Two coupled potential curves

(a) A particle on the line with two internal states has H = −d²/dx² + [[V₁, C], [C, V₂]] (ħ²/2m = 1), with V₁ = 4x², V₂ = 4x² − x and C = x. Enclose its lowest energy E₀.
(b) As in (a), with V₂ = 4x² − 4x.

Bounds are rounded outwards (lower ones down, upper ones up). Gaps and percentages come from the rounded numbers as printed.

(a) Each channel obeys −d²/dx² ≥ W′ − W² with a W of its own. So with Uᵢ = Vᵢ + Wᵢ′ − Wᵢ², H ≥ E if U₁ > E and (U₁ − E)(U₂ − E) ≥ C² everywhere.

Take W₁ = W₂ = 8x/5 − 1/5, and E = 6/5. Then
  U₁ − E = 36x²/25 + 16x/25 + 9/25 = (36/25)(x + 2/9)² + 13/45
  U₂ − E = 36x²/25 − 9x/25 + 9/25
  (U₁ − E)(U₂ − E) − C² = 1296x⁴/625 + 252x³/625 − 121x²/625 + 63x/625 + 81/625 = (1296/625)(x² + 7x/72 − 1/8)² + (147/2500)(x + 9/7)² + 154x²/625
so E₀ ≥ 6/5 = 1.2.

Take W₁ = 3x/2 and W₂ = 7x/4 − 1/4, and E = 4/3. Then
  U₁ − E = 7x²/4 + 1/6
  U₂ − E = 15x²/16 − x/8 + 17/48
  (U₁ − E)(U₂ − E) − C² = 105x⁴/64 − 7x³/32 − 43x²/192 − x/48 + 17/288 = (x − 1/3)²[(105/64)(x + 4/15)² + 29/480] + 17/432
so E₀ ≥ 4/3 > 1.333.

Upper bound. Put exp(−a(x − bᵢ)²/2) in channel i, with overlap exp(−a(b₁ − b₂)²/4). For a = 2, b₁ = 1/4 and b₂ = 1/4, the channels' energies are 1 + 1 + 1/4 = 9/4 and 1 + 1 = 2, and their coupling is 1/4. So E₀ ≤ 17/8 − √((1/8)² + 1/16) = 17/8 − √5/8 < 1.846.

So 1.333 ≤ E₀ ≤ 1.846, a gap of 26% of the height above the lower adiabatic curve's minimum (2.00). Numerically (uncertified) E₀ ≈ 1.8364. On the same scale the lower bounds 1.200 and 1.333 miss it by 32% and 25%, and the upper by 0.48%.

(b) Take W₁ = W₂ = 3x/2 − 1/2, and E = 0. Then
  U₁ − E = 7x²/4 + 3x/2 + 5/4 = (7/4)(x + 3/7)² + 13/14
  U₂ − E = 7x²/4 − 5x/2 + 5/4
  (U₁ − E)(U₂ − E) − C² = 49x⁴/16 − 7x³/4 − 3x²/8 − 5x/4 + 25/16 = (49/16)(x² − 2x/7 − 1/4)² + (27/52)(x − 13/8)² + 161x²/416
so E₀ ≥ 0.

Take W₁ = 5x/4 − 1/4 and W₂ = 15x/8 − 1, and E = 2/3. Then
  U₁ − E = 39x²/16 + 5x/8 + 25/48 = (3/16)(x + 5/3)² + 9x²/4
  U₂ − E = 31x²/64 − x/4 + 5/24
  (U₁ − E)(U₂ − E) − C² = 1209x⁴/1024 − 157x³/512 − 1217x²/3072 + 125/1152 = (x − 1/2)²[(1209/1024)(x + 895/2418)² + 10837/825344] + (1/128)(x − 67/24)² + 575/147456
so E₀ ≥ 2/3 > 0.666.

For a = 2, b₁ = 1/2 and b₂ = 1/2, the channels' energies are 1 + 1 + 1 = 3 and 1 + 1 − 1 = 1, and their coupling is 1/2. So E₀ ≤ 2 − √(1² + 1/4) = 2 − √5/2 < 0.882.

So 0.666 ≤ E₀ ≤ 0.882, a gap of 11% of the height above the lower adiabatic curve's minimum (2.00). Numerically (uncertified) E₀ ≈ 0.8785. On the same scale the lower bounds 0.000 and 0.666 miss it by 44% and 11%, and the upper by 0.18%.